A Schur complement for atoms coupled to cavities on an open chain of four sites

The bonds ⟨ij⟩ are 1–2, 2–3, 3–4. N bosonic excitations hop by −Σ t(bᵢ†bⱼ + bⱼ†bᵢ). On sites 1 and 4 a two-level atom holds at most one, at energy δ, and elsewhere a cavity holds any number, at energy 0. Enclose the lowest eigenvalue E₀ for
  (a) N = 3; t = 1; δ = 2
  (b) N = 3; t = 3; δ = −1

Bounds, including intermediate ones, are rounded outwards (lower ones down, upper ones up). Percentages come from the rounded numbers as printed.

(a) Use the symmetric wavefunction ψ of the N positions, labelled by the sites' occupations. A hop from a site with n bosons then carries a factor n. No off-diagonal element is positive, so by Perron–Frobenius some ground state is nonnegative and has every symmetry. Up to the site permutation (1 4)(2 3), the amplitudes (with their weights) are ψ₁ on 1200 (6), ψ₂ on 1110 (12), ψ₃ on 1101 (12), ψ₄ on 1020 (6), ψ₅ on 0300 (2), ψ₆ on 0210 (6). The weight w counts the configurations that share an amplitude, times N!/Π nᵢ!. H is symmetric for the squared norm Σ wψ², and ⟨H⟩ = Σ wψ(Hψ)/Σ wψ². On the amplitudes, H acts as
  (Hψ)₁ = 2ψ₁ − 2ψ₂ − ψ₅
  (Hψ)₂ = −ψ₁ + 2ψ₂ − ψ₃ − ψ₄ − ψ₆
  (Hψ)₃ = −ψ₂ + 3ψ₃ − ψ₄
  (Hψ)₄ = −2ψ₂ − 2ψ₃ + 2ψ₄ − ψ₆
  (Hψ)₅ = −3ψ₁ − 3ψ₆
  (Hψ)₆ = −2ψ₂ − ψ₄ − ψ₅ − 2ψ₆

Single out ψ₆, which has the lowest diagonal entry. Call its index a, and write Hₐₖ for the coefficient of ψₖ in (Hψ)ₐ. The block Q of the other amplitudes has no positive off-diagonal element. So for any positive vector u, it exceeds the diagonal matrix of the ratios dₖ = (Qu)ₖ/uₖ by a sum of squares. Eliminating those amplitudes then proves H ≥ E, if E is below every dₖ and Σₖ HₐₖHₖₐ/(dₖ − E) ≤ Hₐₐ − E. With u = (1, …, 1) the ratios are −1, −1, 1, −2, −3, and E = −4.75 passes:
  2/(−1 + 4.75) + 1/(−2 + 4.75) + 3/(−3 + 4.75) ≤ 2.6113 ≤ −2 + 4.75 = 2.75.

With u = (2, 2, 1, 2, 6) the ratios are −3, −1/2, −1, −1, −1, and E = −3.95 passes:
  2/(−1/2 + 3.95) + 1/(−1 + 3.95) + 3/(−1 + 3.95) ≤ 1.9357 ≤ −2 + 3.95 = 1.95.

For an upper bound, ψ = (3, 3, 1, 3, 11, 11) has Hψ = (−11, −12, −3, −13, −42, −42) and ⟨H⟩ = (−198 − 432 − 36 − 234 − 924 − 2772)/(54 + 108 + 12 + 54 + 242 + 726) = −1149/299 ≤ −3.8428. Second-order perturbation theory, Hₐₐ − Σₖ HₐₖHₖₐ/(Hₖₖ − Hₐₐ), gives −2 − 1/2 − 1/4 − 3/2 = −4.25, provably too low.

Hence −3.95 ≤ E₀ ≤ −3.8428, a gap of 2.8% of the trial energy's depth below the best unsymmetrized configuration (at 0). Numerically (uncertified) E₀ ≈ −3.8461, so the lower bound has 97% of the slack.

(b) Now
  (Hψ)₁ = −ψ₁ − 6ψ₂ − 3ψ₅
  (Hψ)₂ = −3ψ₁ − ψ₂ − 3ψ₃ − 3ψ₄ − 3ψ₆
  (Hψ)₃ = −3ψ₂ − 5ψ₃ − 3ψ₄
  (Hψ)₄ = −6ψ₂ − 6ψ₃ − ψ₄ − 3ψ₆
  (Hψ)₅ = −9ψ₁ − 9ψ₆
  (Hψ)₆ = −6ψ₂ − 3ψ₄ − 3ψ₅ − 6ψ₆

Single out ψ₆. With u = (1, …, 1) the ratios are −10, −10, −11, −13, −9, and E = −15.96 passes:
  18/(−10 + 15.96) + 9/(−13 + 15.96) + 27/(−9 + 15.96) ≤ 9.9400 ≤ −6 + 15.96 = 9.96.

With u = (6, 7, 5, 8, 12) the ratios are −14, −64/7, −14, −10, −9/2, and E = −14.32 passes:
  18/(−64/7 + 14.32) + 9/(−10 + 14.32) + 27/(−9/2 + 14.32) ≤ 8.3097 ≤ −6 + 14.32 = 8.32.

For an upper bound, ψ = (5, 6, 4, 7, 9, 10) has Hψ = (−68, −84, −59, −97, −135, −144) and ⟨H⟩ = (−2040 − 6048 − 2832 − 4074 − 2430 − 8640)/(150 + 432 + 192 + 294 + 162 + 600) = −4344/305 ≤ −14.2426. Second-order perturbation theory gives −6 − 18/5 − 9/5 − 9/2 = −15.9, provably too low.

Hence −14.32 ≤ E₀ ≤ −14.2426, a gap of 0.63% of the trial energy's depth below the best unsymmetrized configuration (at −2). Numerically E₀ ≈ −14.2535, so the lower bound has 86% of the slack.